Eight neutrons in the 0j15/2 shell with a schematic force: bounds on the lowest I = 8 level

Eight neutrons occupy one j = 15/2 orbit, a finite basis of 16 states. In MeV,
H = 2 n₀ + n₄ − 2 n₆ − n₈ − 2 n₁₀ + n₁₂,
where n_J counts the pairs of angular momentum J = 0, 2, …, 14. Bound E, the lowest of the 35 levels with total spin I = 8.

Bounds are rounded outwards (lower ones down, upper ones up), and the certificate's collected terms down. Gaps and percentages come from the printed numbers.

⟨H⟩ depends only on the mean n_J ≥ 0, so minimizing it under any conditions that every state obeys bounds E from below. There are 8·7/2 = 28 pairs, so E ≥ 28·(−2) = −56. Written as a sum over pairs, I² fixes X = 6 n₂ + 20 n₄ + 42 n₆ + 72 n₈ + 110 n₁₀ + 156 n₁₂ + 210 n₁₄ at I(I + 1) + 8·6·j(j + 1) = 72 + 3060 = 3132. These sum rules give −54.96, at n₁₀ = 687/25 and n₁₄ = 13/25.

The square of the rank-k multipole operator (k = 2, …, 15) can't be negative. Recoupled into pairs, it is G_k = 8 + 2 Σ R_k(J) n_J ≥ 0, with R_k(J) = −16{15/2 15/2 J; 15/2 15/2 k} (a 6j symbol). With v particles unpaired (the seniority), the quasi-spin Casimir gives n₀ = (8 − v)(10 − v)/32. The levels divide into 1 with v = 2, 6 with v = 4, 16 with v = 6 and 12 with v = 8, so n₀ ≤ 3/2.

Of these 15 inequalities the minimum violates six. Each step imposes the violated one that raises the bound most. Only the closest runners-up are named, and bounds come from the unrounded minima.
1. G₆ = 8 + (125970 n₀ + 21242 n₂ − 55590 n₄ + 4802 n₆ + 39882 n₈ − 36270 n₁₀ + 16354 n₁₂ − 38870 n₁₄)/62985 is −8.15 there. Imposing G₆ ≥ 0 gives E ≥ −42.95, at n₈ ≈ 6.826, n₁₀ ≈ 18.061 and n₁₄ ≈ 3.114. In its place, G₁₀ (which was −10) would give −43.16, G₂ (which was −18) would give −43.37 and G₁₁ (which was −9.3) would give −47.17.
2. G₂ = 8 + (3570 n₀ + 3074 n₂ + 2010 n₄ + 602 n₆ − 798 n₈ − 1710 n₁₀ − 1526 n₁₂ + 490 n₁₄)/1785 is −11.5 there. Imposing G₂ ≥ 0 gives E ≥ −39.83, at n₆ ≈ 7.09, n₈ ≈ 3.12, n₁₀ ≈ 11.26 and n₁₄ ≈ 6.53. In its place, G₅ (which was −5.5) would give −40.17, G₁₁ (which was −4.7) would give −41.32 and G₁₂ (which was −2.7) would give −41.68.
3. G₁₀ = 8 + (1560090 n₀ − 747270 n₂ + 527850 n₄ − 449190 n₆ + 474810 n₈ − 515014 n₁₀ − 244902 n₁₂ − 12054 n₁₄)/780045 is −1.72 there. Imposing G₁₀ ≥ 0 gives E ≥ −38.30, at n₆ ≈ 6.47, n₈ ≈ 4.47, n₁₀ ≈ 10.44 and n₁₄ ≈ 6.62.
4. G₅ = 8 − (25194 n₀ + 9386 n₂ − 8758 n₄ − 7462 n₆ + 6738 n₈ + 4914 n₁₀ − 9438 n₁₂ + 11154 n₁₄)/12597 is −0.49 there. Imposing G₅ ≥ 0 gives E ≥ −37.81, at n₆ ≈ 7.12, n₈ ≈ 4.25, n₁₀ ≈ 9.66 and n₁₄ ≈ 6.97. In its place, G₁₃ (which was −0.12) would give −38.17.
5. G₁₃ ≈ 8 − 2 n₀ + 0.4471 n₂ + 0.474 n₄ − 0.7567 n₆ − 0.5047 n₈ − 0.0927 n₁₀ − 0.0054 n₁₂ − 0.0001 n₁₄ is −0.43 there. Imposing G₁₃ ≥ 0 gives E ≥ −37.48, at n₄ ≈ 0.0870, n₆ ≈ 6.46, n₈ ≈ 4.35, n₁₀ ≈ 10.29, n₁₂ ≈ 0.296 and n₁₄ ≈ 6.51.
Now all 15 hold, and G₆ is no longer tight. For a certificate, subtract the conditions with rounded multipliers, collect terms, and give all 28 pairs the lowest coefficient:
H ≥ H − 0.03367 G₂ − 1.673 G₁₀ − 1.444 G₅ − 0.8633 G₁₃ − 0.01515 (X − 3132)
≥ 15.3380 + 3.2012 n₀ + 2.1437 n₂ − 1.8862 n₄ − 1.8865 n₆ − 1.8861 n₈ − 1.8864 n₁₀ − 1.8866 n₁₂ − 1.8863 n₁₄
≥ 15.3380 − 28·1.8866 ≥ −37.49. The unrounded certificate, which isn't printed, proves the stronger −37.48.
Leaving out one group at a time, the linear program falls to −47.17 without the even-rank G_k and to −38.30 without the odd-rank G_k, and can spare seniority.

Trial states in this sector bound E from above. The one of seniority 2, with n_J ≈ 1.50, 1.04, 1.92, 3.23, 3.81, 5.20, 4.93, 6.36, gives E ≤ −10.83. One of greatest G₂, with n_J ≈ 0.07, 2.92, 2.65, 3.49, 3.36, 3.42, 4.46, 7.62, gives E ≤ −9.95. The best I = 8 vector in 383 determinants (40 ms), with n_J ≈ 0.09, 0.68, 1.74, 4.05, 5.00, 6.82, 3.82, 5.79, gives E ≤ −21.01. The best vector's excess of 16.48 MeV over −37.49 comes from the certificate's terms (multiplier times value in the unrounded state), led by 1.673·3.62 for G₁₀ (37%), 1.444·3.32 for G₅ (29%), 4.0303·0.685 for n₂ (17%), 0.8633·2.71 for G₁₃ (14%) and 5.0878·0.0890 for n₀ (3%).

For O of the form a†a†a† (T1) or a†a†a (T2), the three-body terms of O†O + OO† ≥ 0 cancel, which leaves 40 matrix conditions on the n_J, of size ≤ 8. Step 5 violates 25, above all T2 at rank 11/2. That one implies −85 n₀ + 61 n₂ + 155 n₄ − 15 n₆ − 22 n₈ + 36 n₁₂ − 26 n₁₄ ≥ 0, where step 5 has −338, and this cut alone gives −31.41. With all 40, a minimum (uncertified) has n_J ≈ 0.22, 0.45, 1.52, 4.68, 4.16, 8.18, 2.66, 6.13.
conditions | E ≥ | gap | time
sum rules | −54.96 | 354% | <1 ms
linear program | −37.48 | 172% | 2 ms
+ T1 | −26.90 | 61% | 20 ms
+ T2 | −25.28 | 45% | 60 ms
Gaps to the upper bound are shares of the 9.58 MeV of binding below −11.43, the mean energy of all states. So −25.28 ≤ E ≤ −21.01 MeV, with the lower bound from the T2 row, whose own certificate isn't printed.

Adding ⟨H⟩ ≤ −21.01 and extremizing each n_J encloses its mean in the true lowest state.
J | linear program | + T1, T2
0 | 0.00 to 1.50 | 0.00 to 1.06
2 | 0.00 to 3.45 | 0.33 to 1.83
4 | 0.00 to 3.80 | 1.03 to 2.58
6 | 0.00 to 8.91 | 2.63 to 6.16
8 | 0.00 to 10.62 | 1.89 to 6.78
10 | 3.38 to 12.42 | 5.16 to 9.28
12 | 0.00 to 7.44 | 2.64 to 4.90
14 | 3.89 to 9.93 | 4.95 to 7.07